The Neumann gap of a polyomino of 26 squares

· · · A · B C · · ·
· · · D E F G H · ·
I J K L M N O P Q R
S T · · U · · · · ·
V W · · X · · · · ·
Y Z · · · · · · · ·

With ∂ψ/∂n = 0 on the boundary of these 26 unit squares, the continuum −∇² has λ₁ = 0. Bound λ₂. Does the Payne–Weinberger bound for convex regions survive?

Bounds are rounded outwards (lower ones down, upper ones up). Widths and ratios come from the printed bounds.

Let m be the mean of ψ on a square. Over adjacent pairs, Σ(m − m′)² ≤ ∫|∇ψ|², and the variance within the squares is at most ∫|∇ψ|²/π². Adding the variances between and within them gives 1/λ₂ ≤ 1/a + 1/π², where a is the gap of the squares' graph Laplacian.

Dropping CG, EM, FN, GO, HP, ST, VW and YZ leaves a tree. Join every pair of squares by its path. By Cauchy–Schwarz, 26/a is at most the largest total length of the paths through one link.

link | smaller side | sizes | each side's summed distances to it | total length
KL | IJKSTVWYZ | 9, 17 | 24, 52 | 9×17 + 17×24 + 9×52 = 1029
JK | IJSTVWYZ | 8, 18 | 16, 69 | 8×18 + 18×16 + 8×69 = 984
DL | ABCDEFGH | 8, 18 | 18, 59 | 8×18 + 18×18 + 8×59 = 940
LM | MNOPQRUX | 8, 18 | 18, 59 | 8×18 + 18×18 + 8×59 = 940
DE | BCEFGH | 6, 20 | 11, 78 | 6×20 + 20×11 + 6×78 = 808
EF | BCFGH | 5, 21 | 6, 98 | 5×21 + 21×6 + 5×98 = 721
MN | NOPQR | 5, 21 | 10, 80 | 5×21 + 21×10 + 5×80 = 715
NO | OPQR | 4, 22 | 6, 101 | 4×22 + 22×6 + 4×101 = 624
IJ | ISVY | 4, 22 | 6, 93 | 4×22 + 22×6 + 4×93 = 592
OP | PQR | 3, 23 | 3, 123 | 3×23 + 23×3 + 3×123 = 507
IS | SVY | 3, 23 | 3, 115 | 3×23 + 23×3 + 3×115 = 483
JT | TWZ | 3, 23 | 3, 97 | 3×23 + 23×3 + 3×97 = 429
PQ | QR | 2, 24 | 1, 146 | 2×24 + 24×1 + 2×146 = 364
SV | VY | 2, 24 | 1, 138 | 2×24 + 24×1 + 2×138 = 348
BF | BC | 2, 24 | 1, 122 | 2×24 + 24×1 + 2×122 = 316
FG | GH | 2, 24 | 1, 122 | 2×24 + 24×1 + 2×122 = 316
TW | WZ | 2, 24 | 1, 120 | 2×24 + 24×1 + 2×120 = 312
MU | UX | 2, 24 | 1, 92 | 2×24 + 24×1 + 2×92 = 256
QR | R | 1, 25 | 0, 170 | 25 + 170 = 195
VY | Y | 1, 25 | 0, 162 | 25 + 162 = 187
BC | C | 1, 25 | 0, 146 | 25 + 146 = 171
GH | H | 1, 25 | 0, 146 | 25 + 146 = 171
WZ | Z | 1, 25 | 0, 144 | 25 + 144 = 169
UX | X | 1, 25 | 0, 116 | 25 + 116 = 141
AD | A | 1, 25 | 0, 94 | 25 + 94 = 119

So a ≥ 26/1029 and λ₂ ≥ 0.0252. The full Laplacian has the diagonal (1, 2, 2, 3, 3, 4, 4, 2, 2, 3, 2, 3, 4, 3, 3, 3, 2, 1, 3, 3, 2, 3, 3, 1, 2, 2). With 0.0496 taken off it, the pivots are 0.950, 1.95, 1.44, 1.90, 2.42, 2.84, 2.61, 1.57, 1.95, 2.44, 1.54, 1.64, 2.49, 1.84, 1.55, 1.11, 1.05, −0.0038, 2.90, 4.72, 11.7, 2.37, 1.72, 0.822, 1.33, 0.00092. Only R's is negative, so a > 0.0496 and λ₂ ≥ 0.0493. From above, try a bilinear ψ with these corner values:

  ·   ·   ·  −5  −4 −12 −12 −13   ·   ·   ·
  ·   ·   ·  −4  −5 −10 −12 −14 −15   ·   ·
 19  17  11   1  −5  −9 −12 −14 −16 −18 −18
 20  18  14   3  −5  −8 −12 −14 −16 −17 −18
 22  21  21   ·  −7  −7   ·   ·   ·   ·   ·
 23  23  23   ·  −7  −7   ·   ·   ·   ·   ·
 24  24  24   ·   ·   ·   ·   ·   ·   ·   ·

Summed from A to Z, ∫|∇ψ|² = (4 + 16 + 16 + 136 + 124 + 40 + 24 + 16 + 30 + 178 + 700 + 304 + 76 + 76 + 24 + 24 + 16 + 4 + 52 + 190 + 24 + 16 + 24 + 0 + 6 + 6)/6 = 1063/3, ∫ψ² = (730 + 4768 + 5860 + 442 + 1954 + 4180 + 6096 + 7840 + 12336 + 8188 + 2242 + 232 + 1678 + 3820 + 6096 + 8112 + 10108 + 11344 + 14788 + 12412 + 1650 + 17830 + 17436 + 1764 + 19884 + 19884)/36 = 100837/18 and ∫ψ = −7/4. Without its mean, ψ gives λ₂ ≤ 0.0633. On triangles of diameter h, Crouzeix–Raviart elements with Liu's correction, and conforming linear ones, give these lower and upper bounds:

h | edges | lower | upper | width/upper | time
1 | 175 | 0.0526 | 0.0633 | 17% | 9 ms
1/2 | 662 | 0.0554 | 0.0597 | 7.2% | 20 ms
1/4 | 2572 | 0.0566 | 0.0584 | 3.1% | 40 ms
1/8 | 10136 | 0.05712 | 0.05780 | 1.2% | 0.3 s (also bounding λ₃ to λ₆)

The farthest corners are 10 apart across and 4 in height. For a convex region, Payne and Weinberger would give λ₂ ≥ π²/116 ≥ 0.0850. Here that is false: it is 1.47 times the upper bound 0.05780, and the bilinear trial state already refutes it.